Weighted Anderson clusters for the spin-1 Heisenberg branched chain

Each cell n ∈ ℤ has spins aₙ, bₙ and cₙ of length 1 (ħ = 1), and

H = Σₙ [aₙ·cₙ + cₙ·aₙ₊₁ + aₙ·bₙ].

Bound the ground-state energy per cell, e, by sharing each coupling among its copies in a finite cluster, equally and then optimally.

Gaps and percentage ranges come from the printed, rounded bounds, and the ranges are rounded outwards (lower ends down, upper ends up).

If the translates of K add up to H, then e is at least K's lowest level. All bounds are verified and rounded outwards. On the consecutive sites c₁, a₂, b₂, c₂ (written c₁…c₂), equal shares give

K = a₂·c₂ + c₁·a₂ + a₂·b₂.

The sectors of K begin at −2 for total spin 0 (3 multiplets), −3 for 1 (6), −4 for 2 (6), −1 for 3 (3) and 3 for 4 (1). So e ≥ −4.

On a₁…c₂, equal shares give

K = (1/2) (a₁·c₁ + a₂·c₂ + a₁·b₁ + a₂·b₂) + c₁·a₂.

The lowest sectors of K begin at −3.362 for total spin 0 (15 multiplets), −3.780 for 1 (36), −4.098 for 2 (40) and −3.266 for 3 (29). So e ≥ −4.098.

The lowest multiplet has ⟨a₁·c₁⟩ = −1.180 and ⟨a₂·c₂⟩ = −1.206; ⟨a₁·b₁⟩ = −1.65 and ⟨a₂·b₂⟩ = −1.21. To first order, moving part of a positive coupling to a copy with a higher mean raises the level, though the joint optimum need not follow this for every copy. Optimizing and rounding gives

K = 0.15 a₁·c₁ + 0.85 a₂·c₂ + c₁·a₂ + 0.05 a₁·b₁ + 0.95 a₂·b₂.

The lowest sectors of K begin at −3.895 for total spin 0, −3.940 for 1, −3.9905 for 2 and −3.816 for 3. So e ≥ −3.991. This cluster's −3.990 in the table below uses the shares before rounding.

Matrix-product states of bond dimension χ give e ≤ −3.783 (χ = 2), −3.873 (χ = 4) and −3.882 (χ = 8 to 48). For 8 of the 15 clusters tried, picked by their results, the table has the lower bound with equal shares, that level's total spin, and the bound with optimized shares. A gap is the distance to −3.882 as a fraction of |e| ≈ 3.882.

cluster | spins | states | equal shares | total spin | gap | optimized | gap | time
c₁…c₂ | 4 | 81 | −4 | 2 | 3.0% | −4 | 3.0% | 0.01 s
a₁…b₂ | 5 | 243 | −4.310 | 1 | 11% | −4.310 | 11% | 0.01 s
b₁…c₂ | 5 | 243 | −4 | degenerate | 3.0% | −4 | 3.0% | 0.01 s
c₁…a₃ | 5 | 243 | −4.133 | 1 | 6.5% | −4 | 3.0% | 0.03 s
a₁…c₂ | 6 | 729 | −4.098 | 2 | 5.6% | −3.990 | 2.8% | 0.04 s
c₁…c₃ | 7 | 2187 | −3.945 | 3 | 1.6% | −3.932 | 1.3% | 0.1 s
c₁…a₄ | 8 | 6561 | −4.039 | 2 | 4.0% | −3.932 | 1.3% | 0.2 s
a₁…c₃ | 9 | 19683 | −4.011 | 3 | 3.3% | −3.928 | 1.2% | 0.9 s

So −3.928 ≤ e ≤ −3.882. The lower bound comes from the row a₁…c₃, whose shares are listed below. The cluster a₁…b₂, which cuts c₀·a₁ on the left and a₂·c₂ on the right, leaves an optimized gap of 0.428, which is 3.6 times the 0.118 of b₁…c₂, which cuts a₁·c₁, a₁·b₁ on the left and c₂·a₃ on the right. On c₁…c₃ optimizing gains 0.013. With the rest kept equal, reweighting aₙ·cₙ alone recovers 63% of the unrounded gain; cₙ·aₙ₊₁ alone, 63%; aₙ·bₙ alone, under 0.1% (separate gains need not add up).

On a₁…c₃, the rounded shares below, listed from left to right, prove e ≥ −3.928. At the optimum, some state of the lowest level gives all copies of a term one mean. The means are uncertified.

term | copies' means at equal shares | new shares | common mean at the optimum | trial state
aₙ·cₙ | −1.24, −1.10, −1.28 | 0.06, 0.57, 0.37 | −1.259 | −1.236
cₙ·aₙ₊₁ | −1.39, −1.39 | 0.46, 0.54 | −1.281 | −1.236
aₙ·bₙ | −1.64, −1.33, −1.28 | 0.03, 0.52, 0.45 | −1.387 | −1.411

The classical energy is −3, so fluctuations deepen it by 29.4 to 31.0%. Linear spin-wave theory gives −3.8517, above [−3.928, −3.882].

With coupling J on aₙ·bₙ, the cluster a₁…c₂ has these rounded best shares. The upper bounds use χ ≤ 16.

J | equal-share bound | shares of aₙ·cₙ | aₙ·bₙ | e ≥ | e ≤
0.25 | −3.157 | 0.35, 0.65 | 0.05, 0.2 | −3.131 | −2.964
0.5 | −3.433 | 0.3, 0.7 | 0.1, 0.4 | −3.379 | −3.230
1.5 | −4.847 | 0, 1 | 0, 1.5 | −4.711 | −4.624
2 | −5.648 | 0, 1 | 0, 2 | −5.486 | −5.420